The vorticity at which a superconducting ring nucleates in a non-uniform field

The linearized Ginzburg–Landau operator H = (−i∇ − A)² acts on the continuum ring 1/2 < r < 1, with ∂ψ/∂r = 0 at r = 1/2 and ∂ψ/∂r = −½ψ at r = 1. The field is B = −4 + 8r², in the hole too, plus a line of 2/3 flux quanta at the centre, so A_φ = (2/3)/r − 2r + 2r³. Which angular factor e^(imφ) has the lowest level E, and what is E?

Bounds are rounded outwards (lower ones down, upper ones up). Gaps come from the printed numbers.

The enclosed flux is Φ = 2/3 − 2r² + 2r⁴ quanta, and sector m has the potential (m − Φ)²/r². Since 1/6 ≤ Φ ≤ 2/3, any m < 0 or m > 1 has a higher potential everywhere than the nearer of those two, and can't be lowest. Put r = 1/2 + ½x and call the radial function f(x). For f > 0 obeying the boundary conditions, a sector's lowest level lies within the range of Hf/f (Barta). When its numerator and denominator are expanded in x^j(1 − x)^(n − j), with n the larger degree, Hf/f is a weighted mean of the ratios of their coefficients. Numerical solutions suggest separating the sectors at 1.9.

m = 0: Hf = [−(576 + 1152x + 576x²)f″ − (576 + 576x)f′ + (49 − 168x + 228x² + 24x³ − 210x⁴ + 72x⁵ + 180x⁶ + 72x⁷ + 9x⁸)f]/(144 + 288x + 144x²), with f′(1) = −(1/4)f(1) and f′(0) = 0.
  f = 23 − 4x² + x³, f′ = −8x + 3x²,
  Hf/f = (5735 + 6504x + 5624x² − 3911x³ − 5910x⁴ + 1788x⁵ + 5004x⁶ + 1158x⁷ − 441x⁸ − 108x⁹ + 36x¹⁰ + 9x¹¹)/(3312 + 6624x + 2736x² − 1008x³ − 288x⁴ + 144x⁵).
The ratios are 5735/3312 ≈ 1.73, 69589/43056 ≈ 1.62, 386089/251136 ≈ 1.54, 1285660/868176 ≈ 1.48, 2838296/1977984 ≈ 1.43, 4338736/3120912 ≈ 1.39, 4669808/3482496 ≈ 1.34, 3539392/2750256 ≈ 1.29, 1863296/1507536 ≈ 1.24, 659328/546624 ≈ 1.21, 144960/118080 ≈ 1.23, 15488/11520 ≈ 1.34, all below 1.9.

m = 1: Hf = [−(576 + 1152x + 576x²)f″ − (576 + 576x)f′ + (289 + 408x − 60x² − 552x³ − 354x⁴ + 72x⁵ + 180x⁶ + 72x⁷ + 9x⁸)f]/(144 + 288x + 144x²).
  f = 13 − x³, f′ = −3x²,
  Hf/f = (3757 + 8760x + 7860x² − 2281x³ − 5010x⁴ + 996x⁵ + 2892x⁶ + 1290x⁷ + 45x⁸ − 180x⁹ − 72x¹⁰ − 9x¹¹)/(1872 + 3744x + 1872x² − 144x³ − 288x⁴ − 144x⁵).
The ratios are 3757/1872 ≈ 2.01, 50087/24336 ≈ 2.06, 302095/142272 ≈ 2.12, 1082564/494064 ≈ 2.19, 2550712/1132992 ≈ 2.25, 4137632/1802160 ≈ 2.30, 4709536/2029248 ≈ 2.32, 3765440/1617552 ≈ 2.33, 2082304/894384 ≈ 2.33, 766272/326592 ≈ 2.35, 171648/70848 ≈ 2.42, 18048/6912 ≈ 2.61, all above 1.9.

So the ground state has m = 0. Polynomials fitted to flatten Hf/f about the numerical energies, checked exactly, for it and for m = 1, which lies about 0.925 higher:
degree | E ≥ | E ≤ | m = 1 level ≥ | ≤ | E's gap/splitting | seconds
3 | 1.31 | 1.57 | 2.25 | 2.36 | 0.28 | 0.02
4 | 1.357 | 1.401 | 2.25 | 2.37 | 0.048 | 0.02
6 | 1.3757 | 1.3797 | 2.30283 | 2.30306 | 0.0043 | 0.02
8 | 1.37753 | 1.37776 | 2.30289 | 2.30301 | 2.5e-4 | 0.03
11 | 1.3776420 | 1.3776441 | 2.30294798 | 2.30294861 | 2.3e-6 | 0.05

The candidate sectors' lowest levels are about 1.378 (m = 0) and 2.303 (m = 1).

The lowest sector as B is scaled, with the flux line fixed:
factor | m | lower | upper
0.3 | 1 | 1.6306 | 1.6307
0.55 | 0 | 1.6071 | 1.6072
0.85 | 0 | 1.4386 | 1.4387
1 | 0 | 1.3776 | 1.3777
1.1 | 0 | 1.3455 | 1.3456
So E is lower at factor 0.55 than at 0.3, although the field is stronger.